Choosing moments to bound the energy of a 12-site piece of the triangular lattice in the attractive Hubbard model

The sites, with one orbital each, lie on a triangular grid:

   1   2
 3       4   5
   6   7       8   9
    10  11      12

The 15 nearest-neighbour bonds are 1–2, 4–5, 6–7, 8–9, 10–11, 1–3, 2–4, 3–6, 4–7, 5–8, 6–10, 7–10, 7–11, 8–12 and 9–12. The Hamiltonian is H = −t Σ hᵢⱼ + U Σ nᵢ↑nᵢ↓, where hᵢⱼ = Σσ (c†ᵢσ cⱼσ + h.c.) hops along a bond. Here t = 1 and U = −6, so energies are in units of t.

E₀ is the lowest energy of this finite lattice model with 12 electrons. Which of 10 families of constraints raise a lower bound on it most cheaply?

Bounds are rounded outwards (lower ones down, upper ones up), and in the table of candidates, shares between 1.5% and 2% are rounded down. Unless stated otherwise, gaps and percentages come from the printed numbers.

The one-electron levels are −2.831, −2.215, −1.611, −1.260, −0.415, 0.132, 0.680, 1, 1.242, 1.329, 1.707 and 2.240, so 12 free electrons close a shell below a gap of 0.548, at a total of −16.40. With the interaction, the best determinant found gives E₀ ≤ −40.2958, and a Lanczos vector of spin 0 over 853,776 determinants gives E₀ ≤ −41.9804. Their difference, 1.6846, serves as the correlation energy.

A ground state makes the matrix ⟨A†B⟩ positive semidefinite for A, B in any list of operators, and has ⟨A†(Σnᵢ − 12)⟩ = 0, so the least ⟨H⟩ under these conditions is a lower bound. The first list has 1, cᵢσ, nᵢ, nᵢ↑nᵢ↓, cᵢ↑cᵢ↓, the spins Sᵢ and their adjoints. Averaging over spin rotations and the symmetry (9↔12) leaves 413 unknown moments, and the bound is −52.3993, which up to rounding is the free value plus U for six pairs. No state has the optimal moments found. They make site 8 empty, single and double with probabilities p₀ = 0.557, p₁ = 0.000 and p₂ = 0.443, for which Cauchy–Schwarz limits √(⟨h₅₈⟩² + ⟨h₈₉⟩² + ⟨h₈,₁₂⟩²) to √(8p₁)(√p₀ + √p₂) = 0.00, yet they have √(1.348² + 0.931² + 0.931²) = 1.88.

At site 4 the equations of motion are
  [c₄↑, H] = −c₂↑ − c₅↑ − c₇↑ − 6n₄↓c₄↑,
  [n₄↓c₄↑, H] = −6n₄↓c₄↑ − (n₄↓c₂↑ − S⁻₄c₂↓ + c†₂↓c₄↑c₄↓) − (n₄↓c₅↑ − S⁻₄c₅↓ + c†₅↓c₄↑c₄↓) − (n₄↓c₇↑ − S⁻₄c₇↓ + c†₇↓c₄↑c₄↓).
They suggest some of these 10 candidates, each taken together with adjoints, spin-rotated images and i ↔ j:
- Hubbard operators: nᵢ↓cᵢ↑ on the 12 sites
- bond hops: c†ᵢσ cⱼσ′ on the 15 bonds
- bond pairs: cᵢσ cⱼσ′ on the 15 bonds
- charge-dressed electrons: nᵢcⱼ↑ on the 15 bonds
- pair-dressed holes: c†ⱼ↓cᵢ↑cᵢ↓ on the 15 bonds
- electron triples: cᵢ↑cᵢ↓cⱼ↑ on the 15 bonds
- spin-dressed Hubbard operators: Sᶻᵢ(nⱼ↓ − ½)cⱼ↑ + S⁻ᵢ(nⱼ↑ − ½)cⱼ↓ on the 15 bonds
- distant charge dressings: nᵢcₖ↑ on the 15 pairs i, k two bonds apart
- distant hops: c†ᵢσ cₖσ′ on the 15 pairs i, k two bonds apart
- two-site density matrices: ρ ⪰ 0 on the 15 bonds

Each round tries every candidate left. The table gives the share of the remaining gap that it closes, and in brackets the moments that it adds. Of those that close at least 2% and a third of the round's largest share, the best per added moment is kept. A row ends when its family is kept, and too large means over 3500 moments. Nothing tried in round 6 reaches 2%, so we stop there. Figures for sets whose bounds aren't printed use unrounded values.

candidate | round 1 | round 2 | round 3 | round 4 | round 5 | round 6
Hubbard operators | 86% (167) | 76% (126)
bond hops | 84% (714) | 74% (687) | 17% (687) | 9% (626) | 0.2% (603) | too large
bond pairs | 0% (327) | 21% (300) | 0.4% (300) | 0% (277) | 0.2% (239) | 0% (239)
charge-dressed electrons | 0% (601) | 17% (560) | 39% (791)
pair-dressed holes | 0% (572) | 22% (545) | 21% (791) | 50% (1305)
electron triples | 0% (432) | 11% (404) | 1.9% (404) | <0.1% (358) | 7% (248)
spin-dressed Hubbard operators | 20% (668) | 36% (627) | 16% (798) | 7% (1408) | too large | too large
distant charge dressings | 0% (623) | 8% (623) | 8% (811) | 22% (1243) | too large | too large
distant hops | 6% (720) | 13% (720) | <0.1% (692) | <0.1% (620) | 1% (620) | too large
two-site density matrices | 48% (41)

round | added | moments | largest block | seconds for the kept set | E₀ ≥ | gap/correlation energy
1 | two-site density matrices | 454 | 22 | 0.2 | −47.4275 | 323%
2 | Hubbard operators | 580 | 22 | 0.3 | −43.3015 | 78%
3 | charge-dressed electrons | 1371 | 49 | 1.5 | −42.7889 | 48%
4 | pair-dressed holes | 2676 | 76 | 6.6 | −42.3810 | 24%
5 | electron triples | 2924 | 76 | 8.9 | −42.3547 | 22%

The pair-dressed holes work together with the two-site density matrices: they raise the bound by under 0.001 in round 1, but by 1.209 in round 2. Once the Hubbard operators are in, the gain from bond hops falls from 4.043 to 0.222. Leaving one family out of the final set multiplies its gap by 1.00 (two-site density matrices), 9.0 (Hubbard operators), 1.72 (charge-dressed electrons), 2.2 (pair-dressed holes) and 1.07 (electron triples).

Here are some uncertified moments of the optima found, beside the symmetry-averaged trial state's.

moment | round 1 | round 2 | round 5 | trial state
⟨n₁⟩ | 1.000 | 1.058 | 1.095 | 1.150
⟨n₂⟩ | 0.999 | 1.093 | 1.110 | 1.086
⟨n₃⟩ | 0.999 | 1.104 | 1.096 | 1.019
⟨n₄⟩ | 1.022 | 1.136 | 1.092 | 1.081
⟨n₅⟩ | 1.006 | 1.210 | 1.386 | 1.543
⟨n₁↑n₁↓⟩ | 0.447 | 0.469 | 0.485 | 0.515
⟨n₂↑n₂↓⟩ | 0.447 | 0.491 | 0.494 | 0.482
⟨n₃↑n₃↓⟩ | 0.446 | 0.495 | 0.486 | 0.449
⟨n₄↑n₄↓⟩ | 0.466 | 0.486 | 0.468 | 0.467
⟨n₅↑n₅↓⟩ | 0.444 | 0.547 | 0.637 | 0.721
⟨h₁₂⟩ | 1.232 | 0.893 | 0.829 | 0.729
⟨h₁₃⟩ | 1.233 | 0.882 | 0.836 | 0.838
⟨h₂₄⟩ | 1.132 | 0.805 | 0.806 | 0.830
⟨h₃₆⟩ | 1.233 | 0.840 | 0.817 | 0.727
⟨h₄₅⟩ | 1.132 | 0.750 | 0.685 | 0.542

The mean occupations per one-electron orbital, each rounded on its own, are:

level | round 1 | round 2 | round 5 | trial state
−2.831 | 1.989 | 1.863 | 1.773 | 1.762
−2.215 | 1.995 | 1.769 | 1.696 | 1.680
−1.611 | 1.981 | 1.769 | 1.712 | 1.686
−1.260 | 1.969 | 1.721 | 1.693 | 1.644
−0.415 | 1.936 | 1.454 | 1.568 | 1.529
0.132 | 1.134 | 1.177 | 1.300 | 1.325
0.680 | 0.326 | 0.696 | 0.583 | 0.579
1.000 | 0.521 | 0.347 | 0.348 | 0.307
1.242 | 0.025 | 0.387 | 0.385 | 0.409
1.329 | 0.025 | 0.350 | 0.359 | 0.385
1.707 | 0.060 | 0.273 | 0.327 | 0.385
2.240 | 0.038 | 0.197 | 0.256 | 0.310

With the multipliers checked in interval arithmetic, the families kept give −42.3547 ≤ E₀ ≤ −41.9804. For other values of U, here is the bracket with the first list and Hubbard operators, and the share of it that one more family closes.

U | −8 | −2 | 1 | 2 | 4 | 8 | 16
E₀ ≤ | −52.667 | −23.455 | −13.489 | −11.026 | −7.503 | −4.271 | −2.233
E₀ ≥ | −54.159 | −24.015 | −13.729 | −11.798 | −9.156 | −6.124 | −3.517
bond hops | 9% | 12% | 17% | 26% | 25% | 22% | 20%
bond pairs | 0% | 0% | 0% | 4% | 8% | 10% | 10%
charge-dressed electrons | 45% | 43% | 34% | 28% | 22% | 20% | 17%
pair-dressed holes | 25% | 20% | 13% | 13% | 12% | 10% | 6%
electron triples | 0% | 0% | 0% | 0% | 0% | 0% | 0%
spin-dressed Hubbard operators | 20% | 17% | 16% | 19% | 25% | 44% | 69%
distant charge dressings | 5% | 13% | 11% | 5% | 2% | 1% | 0.1%
distant hops | 0% | 0% | 0% | 0% | 0% | 0% | 0%
two-site density matrices | 11% | 4% | 0.3% | 8% | 11% | 13% | 15%